The hyperfine ground state of an organic triplet with 12 nuclei

A spin 1, S₁, has H = Σ A S₁·I (model values, MHz) with 2 × ¹⁴N (I = 1, A = 20), 2 × ¹⁴N (I = 1, A = 15), 2 × ¹⁴N (I = 1, A = 5), 2 × ¹⁴N (I = 1, A = 3), 2 × ¹H (I = 1/2, A = −6) and 2 × ¹H (I = 1/2, A = −60). Bound the lowest energy E₀.

Bounds are rounded outwards (lower ones down, upper ones up), term by term in the sums for δ. Errors come from the printed bounds.

E₀ is at least the sum of the minima of H's parts, and for spins a ≤ b a dot product lies between −a(b+1) and ab. Nucleus by nucleus, E₀ ≥ −2×20×1×(1 + 1) − 2×15×1×(1 + 1) − 2×5×1×(1 + 1) − 2×3×1×(1 + 1) − 2×6×1×(1/2) − 2×60×1×(1/2) = −238.

Call the groups' total spins S₂ to S₇. A star of bonds has no sign problem, so by Perron–Frobenius the ground state has each at its largest size, K = 2×1 = 2 for S₂, 2×1 = 2 for S₃, 2×1 = 2 for S₄, 2×1 = 2 for S₅, 2×1/2 = 1 for S₆ and 2×1/2 = 1 for S₇. Lieb–Mattis gives its total spin, S = |2 + 2 + 2 + 2 − 1 − 1 − 1| = 5. The collinear state gives E₀ ≤ −1×(20×2 + 15×2 + 5×2 + 3×2 + 6×1 + 60×1) = −152, and group by group E₀ ≥ −20×1×(2 + 1) − 15×1×(2 + 1) − 5×1×(2 + 1) − 3×1×(2 + 1) − 6×1×1 − 60×1×1 = −195.

Slice the couplings into nested layers, each with one coupling to a sum of spins S(…):
  5 S₁·S₂ ≥ −5×1×(2 + 1) = −15
  10 S₁·S(2,3) ≥ −10×1×(4 + 1) = −50
  2 S₁·S(2,3,4) ≥ −2×1×(6 + 1) = −14
  3 S₁·S(2,3,4,5) ≥ −3×1×(8 + 1) = −27
  −6 S₁·S₆ ≥ −6×1×1 = −6
  −60 S₁·S₇ ≥ −60×1×1 = −60
So E₀ ≥ −172.

The negative couplings give at least −66, and the positive ones can be treated better. Split S₁ into 2 spins 1/2, and minimize each alone. For spin 1/2 and A > 0 the ground state has every group up and the central spin down, mixed with single flip-flops. Its energy is −ΣAK/2 − δ, where the secular equation reads δ = Σ A²K/(2ΣAK + 2δ − A). Here 2ΣAK = 172 and A²K = 20²×2 = 800, 15²×2 = 450, 5²×2 = 50, 3²×2 = 18. The right side falls with δ, so upper and lower bounds alternate, starting from half the largest A:
  δ ≤ 10 gives δ ≥ 800/172 + 450/177 + 50/187 + 18/189 ≥ 4.651 + 2.542 + 0.267 + 0.095 = 7.555
  δ ≥ 7.555 gives δ ≤ 800/167.11 + 450/172.11 + 50/182.11 + 18/184.11 ≤ 4.788 + 2.615 + 0.275 + 0.098 = 7.776
  δ ≤ 7.776 gives δ ≥ 800/167.552 + 450/172.552 + 50/182.552 + 18/184.552 ≥ 4.7746 + 2.6079 + 0.2738 + 0.0975 = 7.7538
  δ ≥ 7.7538 gives δ ≤ 800/167.5076 + 450/172.5076 + 50/182.5076 + 18/184.5076 ≤ 4.776 + 2.6086 + 0.274 + 0.0976 = 7.7562
So E₀ ≥ −66 − 2×(172/4 + 7.7562) = −167.5124.

From above, couple spins of sizes a and b to c (a ⊗ b → c), step by step. In a coupled state Sᵢ acts as gᵢS(X) (projection theorem), with g = 1 at first. Joining X to Y adds the energy G times the product S(X)·S(Y), where G = Σ A gᵢgⱼ over the bonds between them:
  Align S(1,6,7) to 3: g = 1/3, inner bonds −6×1 − 60×1 = −66.
  Align S(2,3,4) to 6: g = 1/3.
  S(1,6,7) with S(2,3,4), 3 ⊗ 6 → 3: product (12 − 12 − 42)/2 = −21, G = 20×(1/3)×(1/3) + 15×(1/3)×(1/3) + 5×(1/3)×(1/3) = 40/9, energy −280/3; g scales by (12 − 21)/12 = −3/4 and 7/4.
  S(1,2,3,4,6,7) with S₅, 3 ⊗ 2 → 5: product (30 − 12 − 6)/2 = 6, G = 3×(−1/4) = −0.75, energy −4.5.
So E₀ ≤ −66 − 280/3 − 4.5 = −983/6, with S = 5.

Diagonalizing 647 states certifies −166.67 ≤ E₀ ≤ −166.66 MHz. Measured from the upper end, and relative to the 14.66 that it gains below the collinear state, the errors are 487% for nuclei, 193% for groups, 36% for layers, 5.8% for δ and 19% for the coupled state. At total Sᶻ = 5, ⟨Sᶻ⟩ ≈ −0.772 for S₁, 1.711 for S₂, 1.773 for S₃, 1.928 for S₄, 1.963 for S₅, −0.819 for S₆ and −0.784 for S₇.